Bounds from concavity in the Hubbard model with correlated hopping on the three-leg ladder at n = 5/9

Spin-½ electrons move on an infinite one-dimensional lattice with sites A, B and C in each cell. Each cell's bonds, with the far end's cell offset in brackets, are of three types:
  α (legs): A–A(1), C–C(1)
  β (legs): B–B(1)
  γ (rungs): A–B, B–C
Coordination numbers are 3 for A and C, and 4 for B.

  H = Σ_bonds [−t T_ij + κ(X_ij + X_ji)] + Σ_sites U d_i,

with T_ij = Σ_σ (c†_iσ c_jσ + h.c.), n_i = n_i↑ + n_i↓, d_i = n_i↑ n_i↓ and X_ij = Σ_σ (c†_iσ c_jσ + h.c.) n_i,−σ. Here t = 1, κ = 0.4 and U = 4. There are n = 5/9 electrons per site, or 5/3 per cell, and e is the ground-state energy per site. What do energy bounds at other values of U prove about w = ⟨∂H/∂U⟩ per site, in any ground state at U = 4?

Bounds on e and w are rounded outwards (lower ones down, upper ones up). Gaps come from the printed numbers.

Here w = (2/3)⟨d_i on A and C⟩ + (1/3)⟨d_i on B⟩, averaged over equivalent terms. The ground state at U = 4 is a trial state at any other U, so e(U) ≤ e(4) + (U − 4)w. A lower bound at a larger U therefore limits w from below, and one at a smaller U from above.

Lower bounds come from Anderson's argument. In a symmetry-averaged state equivalent terms have equal means, so one cell of H − μ Σ n_i has the same mean as any cluster operator h with the same total coefficient for each type of term. That mean is at least the lowest level of h over all particle numbers. The equivalent sites are A ~ C. The coefficients are optimized on the sites A0 B0 A1 B1, and then on A0 B0 A1 B1 C1 A2 B2, there with T_ij and S_i·S_j allowed on further pairs (S_i the spin at i), in 2 s a point. Sites are named by position, so B1 is site B of cell 1. Upper bounds are from matrix-product states of bond dimension up to 56. The gap between the two is given relative to the energy that the upper bound gains over uncorrelated sites, filled at random so as to minimize just the on-site terms. These have energy 0.

At U = 4, with sites numbered from 1 as listed, the coefficients on four sites, at μ = 1.2, round to
  h = −2 T_13 − T_24 − 2(T_12 + T_34)/2 + 1.6(X_13 + X_31)/2 + 0.8(X_24 + X_42)/2 + 0.8(X_12 + X_34)/2 + 0.8(X_21 + X_43)/2 + 8(d_1 + d_3)/2 + 4(d_2 + d_4)/2 − 2.4(n_1 + n_3)/2 − 1.2(n_2 + n_4)/2.
With 0, 1, 2, … electrons the lowest levels are about 0.00, −3.68, −5.775, −5.775, −5.39, −3.66, −2.03, 1.58, 4.80. The proved minimum gives e ≥ [−5.7749 + 1.2 × 5/3]/3 ≥ −1.259.

At U = 8, the coefficients on four sites, at μ = 1.51, round to
  h = −2 T_13 − T_24 − 2(T_12 + T_34)/2 + 1.6(X_13 + X_31)/2 + 0.8(X_24 + X_42)/2 + 0.8(X_12 + X_34)/2 + 0.8(X_21 + X_43)/2 + 16(d_1 + d_3)/2 + 8(d_2 + d_4)/2 − 3.02(n_1 + n_3)/2 − 1.51(n_2 + n_4)/2.
The levels are about 0.00, −3.96, −6.137, −6.134, −5.64, −2.21, 1.26, 8.04, 14.94. The proved minimum gives e ≥ [−6.1372 + 1.51 × 5/3]/3 ≥ −1.207.

The table's other lower bounds, including all those on 7 sites, come from separate certificates that are not shown. Unless stated otherwise, what follows uses the better lower bound in each row.
U | lower bound, 4 sites | lower bound, 7 sites | upper bound | gap
0 | −1.390 | −1.116 | – | –
1 | −1.343 | −1.078 | – | –
2 | −1.308 | −1.051 | −0.915 | 15%
3 | −1.280 | −1.032 | – | –
4 | −1.259 | −1.017 | −0.880 | 16%
6 | −1.228 | −0.997 | – | –
8 | −1.207 | −0.983 | −0.849 | 16%
12 | −1.182 | −0.967 | – | –
16 | −1.167 | −0.957 | – | –

The chords from U = 4 are:
  to 0: w ≤ (−0.880 + 1.116)/4 ≤ 0.059
  to 1: w ≤ (−0.880 + 1.078)/3 ≤ 0.066
  to 2: w ≤ (−0.880 + 1.051)/2 ≤ 0.086
  to 3: w ≤ (−0.880 + 1.032) ≤ 0.152
  to 6: w ≥ (−0.997 + 0.880)/2 ≥ −0.059
  to 8: w ≥ (−0.983 + 0.880)/4 ≥ −0.026
  to 12: w ≥ (−0.967 + 0.880)/8 ≥ −0.011
  to 16: w ≥ (−0.957 + 0.880)/12 ≥ −0.007
So −0.007 ≤ w ≤ 0.059, from U = 16 and 0. The trial state has 0.013 (uncertified). With four sites the range is −0.024 to 0.128. The short chord to 6 is not the best, and over so small a step the gap 0.137 amounts to 0.069 in w. The lower limit adds nothing to the obvious w ≥ 0.

At U = 2 the best chords go to 16 and 0: w ≥ (−0.957 + 0.915)/14 ≥ −0.003 and w ≤ (−0.915 + 1.116)/2 ≤ 0.101, against 0.024 in the trial state.
At U = 8 the best chords go to 16 and 1: w ≥ (−0.957 + 0.849)/8 ≥ −0.014 and w ≤ (−0.849 + 1.078)/7 ≤ 0.033, against 0.005 in the trial state.
These two ranges overlap, so they do not prove that w changes at all. Concavity also fills in the table: e(5) is at least the average of −1.017 and −0.997, so at least −1.007, and at most −0.880 + 1 × (0.059) ≤ −0.821.